A bound from hypervirial identities for a sextic potential in five dimensions

(a) A particle in five dimensions has H = −∇² + V with V = 9r⁶ − r⁴ + r² (ħ²/2m = 1). E₀ is its lowest energy. Bound E₀ from below using only the relations between the moments of an eigenstate.
(b) E₀ is its lowest energy with angular momentum ℓ = 1. The rest is as in (a).
(c) E₀ is its lowest energy with angular momentum ℓ = 2. The rest is as in (a).

Bounds are rounded outwards (lower ones down, upper ones up). Gaps and percentages come from the rounded numbers as printed.

(a) The ground state has no node, so work among radial states. Here ∇²ψ = ψ″ + 4ψ′/r, with weight r⁴.

In an eigenstate the commutator of H with rⁿ⁺¹ d/dr averages to zero. Eliminating ψ′² by the equation of motion leaves E⟨rⁿ⟩ = ⟨rⁿV + rⁿ⁺¹V′/(2n + 2)⟩ − (n(n − 3)(n + 3)/(4(n + 1)))⟨rⁿ⁻²⟩. A combination of these reads E⟨w⟩ = ⟨wU⟩, and if its weight w(r) is positive then E ≥ inf U.

Here
  n = 2: E⟨r²⟩ = ⟨18r⁸ − 5r⁶/3 + 4r⁴/3 + 5/6⟩
The weight w = r² gives wU = 18r⁸ − 5r⁶/3 + 4r⁴/3 + 5/6, and
  r²(U − 3) = 18r⁸ − 5r⁶/3 + 4r⁴/3 − 3r² + 5/6 = (r² − 1/3)²(18r⁴ + 31r²/3 + 56/9) + 23/162 ≥ 0
so E₀ ≥ 3.

Add
  n = 4: E⟨r⁴⟩ = ⟨72r¹⁰/5 − 7r⁸/5 + 6r⁶/5 − 7r²/5⟩
  n = 6: E⟨r⁶⟩ = ⟨90r¹²/7 − 9r¹⁰/7 + 8r⁸/7 − 81r⁴/14⟩
The weight w = r⁶ − 2r⁴ + 9r²/8 = r²(r² − 1)² + r²/8 gives wU = 90r¹²/7 − 1053r¹⁰/35 + 3387r⁸/140 − 171r⁶/40 − 30r⁴/7 + 14r²/5 + 15/16, and
  r²(8r⁴ − 16r² + 9)(U − 7) = 720r¹²/7 − 8424r¹⁰/35 + 6774r⁸/35 − 451r⁶/5 + 544r⁴/7 − 203r²/5 + 15/2 = (r² − 1/3)²[(r² − 1)²(720r⁴/7 + 168r²/5 + 222/7) + 11r²/3 + 6008/315] + 2(r² − 302/315)² + 137/7350 ≥ 0
so E₀ ≥ 7.

Upper bound. The mean energy of any trial state is at least E₀. The state ψ = e^(−ar²/2) has ⟨rⁿ⁺²⟩/⟨rⁿ⟩ = (n + 5)/(2a), and kinetic energy 5a/2. So ⟨H⟩ = 5a/2 + 2835/(8a³) − 35/(4a²) + 5/(2a), which has a minimum near a = 4.51, and a = 5 gives E₀ ≤ 25/2 + 567/200 − 7/20 + 1/2 = 3097/200 < 15.49.

A more flexible state does better. Take ψ = (1 + 2r²)φ with φ = e^(−3r²), so that ψ′/φ = −12r³ − 2r. Averaging over the normalized φ², ⟨rⁿ⁺²⟩/⟨rⁿ⟩ = (n + 5)/12, so ⟨r²⟩ = 5/12, ⟨r⁴⟩ = 35/144, ⟨r⁶⟩ = 35/192, ⟨r⁸⟩ = 385/2304 and ⟨r¹⁰⟩ = 5005/27648. Then
  norm = ⟨4r⁴ + 4r² + 1⟩ = 35/36 + 5/3 + 1 = 131/36
  kinetic = ⟨144r⁶ + 48r⁴ + 4r²⟩ = 105/4 + 35/3 + 5/3 = 475/12
  potential = ⟨36r¹⁰ + 32r⁸ + 9r⁶ + 3r⁴ + r²⟩ = 5005/768 + 385/72 + 105/64 + 35/48 + 5/12 = 33755/2304
and E₀ ≤ (475/12 + 33755/2304)/(131/36) = 124955/8384 < 14.91.

So 7.00 ≤ E₀ ≤ 14.91, a gap of 53% of the zero-point energy. Numerically (uncertified) E₀ ≈ 14.802. On the same scale the lower bounds 3.00 and 7.00 miss it by 80% and 53%, and the upper bounds 15.49 and 14.91 by 4.6% and 0.73%.

(b) Writing ψ = rYf(r), with Y a spherical harmonic, makes f a radial function in 7 dimensions, with ∇²f = f″ + 6f′/r and weight r⁶.

Eliminating f′² by the equation of motion leaves E⟨rⁿ⟩ = ⟨rⁿV + rⁿ⁺¹V′/(2n + 2)⟩ − (n(n − 5)(n + 5)/(4(n + 1)))⟨rⁿ⁻²⟩.

Here
  n = 2: E⟨r²⟩ = ⟨18r⁸ − 5r⁶/3 + 4r⁴/3 + 7/2⟩
The weight w = r² gives wU = 18r⁸ − 5r⁶/3 + 4r⁴/3 + 7/2, and
  r²(U − 9) = 18r⁸ − 5r⁶/3 + 4r⁴/3 − 9r² + 7/2 = (r² − 1/2)²(18r⁴ + 49r²/3 + 79/6) + r²/12 + 5/24 ≥ 0
so E₀ ≥ 9.

Add
  n = 4: E⟨r⁴⟩ = ⟨72r¹⁰/5 − 7r⁸/5 + 6r⁶/5 + 9r²/5⟩
  n = 6: E⟨r⁶⟩ = ⟨90r¹²/7 − 9r¹⁰/7 + 8r⁸/7 − 33r⁴/14⟩
The weight w = r⁶ − 5r⁴/2 + 2r² = r²(r² − 5/4)² + 7r²/16 gives wU = 90r¹²/7 − 261r¹⁰/7 + 569r⁸/14 − 19r⁶/3 + 13r⁴/42 − 9r²/2 + 7, and
  r²(2r⁴ − 5r² + 4)(U − 11) = 180r¹²/7 − 522r¹⁰/7 + 569r⁸/7 − 104r⁶/3 + 1168r⁴/21 − 53r² + 14 = (2809/56)(r² − 28/53)² + r⁴(r² − 2/5)²[(180/7)(r² − 21/20)² + 787/140] + 604r⁶/525 + 481r⁴/21000 ≥ 0
so E₀ ≥ 11.

Upper bound. The state f = e^(−ar²/2) has ⟨rⁿ⁺²⟩/⟨rⁿ⟩ = (n + 7)/(2a), and kinetic energy 7a/2. So ⟨H⟩ = 7a/2 + 6237/(8a³) − 63/(4a²) + 7/(2a), which has a minimum near a = 5.05, and a = 5 gives E₀ ≤ 35/2 + 6237/1000 − 63/100 + 7/10 = 23807/1000 < 23.81.

A more flexible state does better. Take f = (1 + 7r²/2)φ with φ = e^(−7r²/2), so that f′/φ = −49r³/2. Averaging over the normalized φ², ⟨rⁿ⁺²⟩/⟨rⁿ⟩ = (n + 7)/14, so ⟨r²⟩ = 1/2, ⟨r⁴⟩ = 9/28, ⟨r⁶⟩ = 99/392, ⟨r⁸⟩ = 1287/5488 and ⟨r¹⁰⟩ = 19305/76832. Then
  norm = ⟨49r⁴/4 + 7r² + 1⟩ = 63/16 + 7/2 + 1 = 135/16
  kinetic = ⟨2401r⁶/4⟩ = 4851/32
  potential = ⟨441r¹⁰/4 + 203r⁸/4 + 57r⁶/4 + 6r⁴ + r²⟩ = 173745/6272 + 37323/3136 + 5643/1568 + 27/14 + 1/2 = 40885/896
and E₀ ≤ (4851/32 + 40885/896)/(135/16) = 176713/7560 < 23.38.

So 11.00 ≤ E₀ ≤ 23.38, a gap of 53% of the height above the bottom of the well. Numerically (uncertified) E₀ ≈ 23.218. On the same scale the lower bounds 9.00 and 11.00 miss it by 61% and 53%, and the upper bounds 23.81 and 23.38 by 2.5% and 0.70%.

(c) Writing ψ = r²Yf(r), with Y a spherical harmonic, makes f a radial function in 9 dimensions, with ∇²f = f″ + 8f′/r and weight r⁸.

Eliminating f′² by the equation of motion leaves E⟨rⁿ⟩ = ⟨rⁿV + rⁿ⁺¹V′/(2n + 2)⟩ − (n(n − 7)(n + 7)/(4(n + 1)))⟨rⁿ⁻²⟩.

Here
  n = 2: E⟨r²⟩ = ⟨18r⁸ − 5r⁶/3 + 4r⁴/3 + 15/2⟩
The weight w = r² gives wU = 18r⁸ − 5r⁶/3 + 4r⁴/3 + 15/2, and
  r²(U − 16) = 18r⁸ − 5r⁶/3 + 4r⁴/3 − 16r² + 15/2 = (r² − 2/3)²(18r⁴ + 67r²/3 + 64/9) + 16(r² − 37/72)² + 37/324 ≥ 0
so E₀ ≥ 16.

Upper bound. The state f = e^(−ar²/2) has ⟨rⁿ⁺²⟩/⟨rⁿ⟩ = (n + 9)/(2a), and kinetic energy 9a/2. So ⟨H⟩ = 9a/2 + 11583/(8a³) − 99/(4a²) + 9/(2a), which has a minimum near a = 5.53, and a = 6 gives E₀ ≤ 27 + 429/64 − 11/16 + 3/4 = 2161/64 < 33.77.

A more flexible state does better. Take f = (1 + 6r²)φ with φ = e^(−15r²/4), so that f′/φ = 9r/2 − 45r³. Averaging over the normalized φ², ⟨rⁿ⁺²⟩/⟨rⁿ⟩ = (n + 9)/15, so ⟨r²⟩ = 3/5, ⟨r⁴⟩ = 11/25, ⟨r⁶⟩ = 143/375, ⟨r⁸⟩ = 143/375 and ⟨r¹⁰⟩ = 2431/5625. Then
  norm = ⟨36r⁴ + 12r² + 1⟩ = 396/25 + 36/5 + 1 = 601/25
  kinetic = ⟨2025r⁶ − 405r⁴ + 81r²/4⟩ = 3861/5 − 891/5 + 243/20 = 12123/20
  potential = ⟨324r¹⁰ + 72r⁸ + 33r⁶ + 11r⁴ + r²⟩ = 87516/625 + 3432/125 + 1573/125 + 121/25 + 3/5 = 115941/625
and E₀ ≤ (12123/20 + 115941/625)/(601/25) < 32.94.

So 16.00 ≤ E₀ ≤ 32.94, a gap of 52% of the height above the bottom of the well. Numerically (uncertified) E₀ ≈ 32.755. On the same scale the lower bound misses it by 51%, and the upper bounds 33.77 and 32.94 by 3.1% and 0.56%.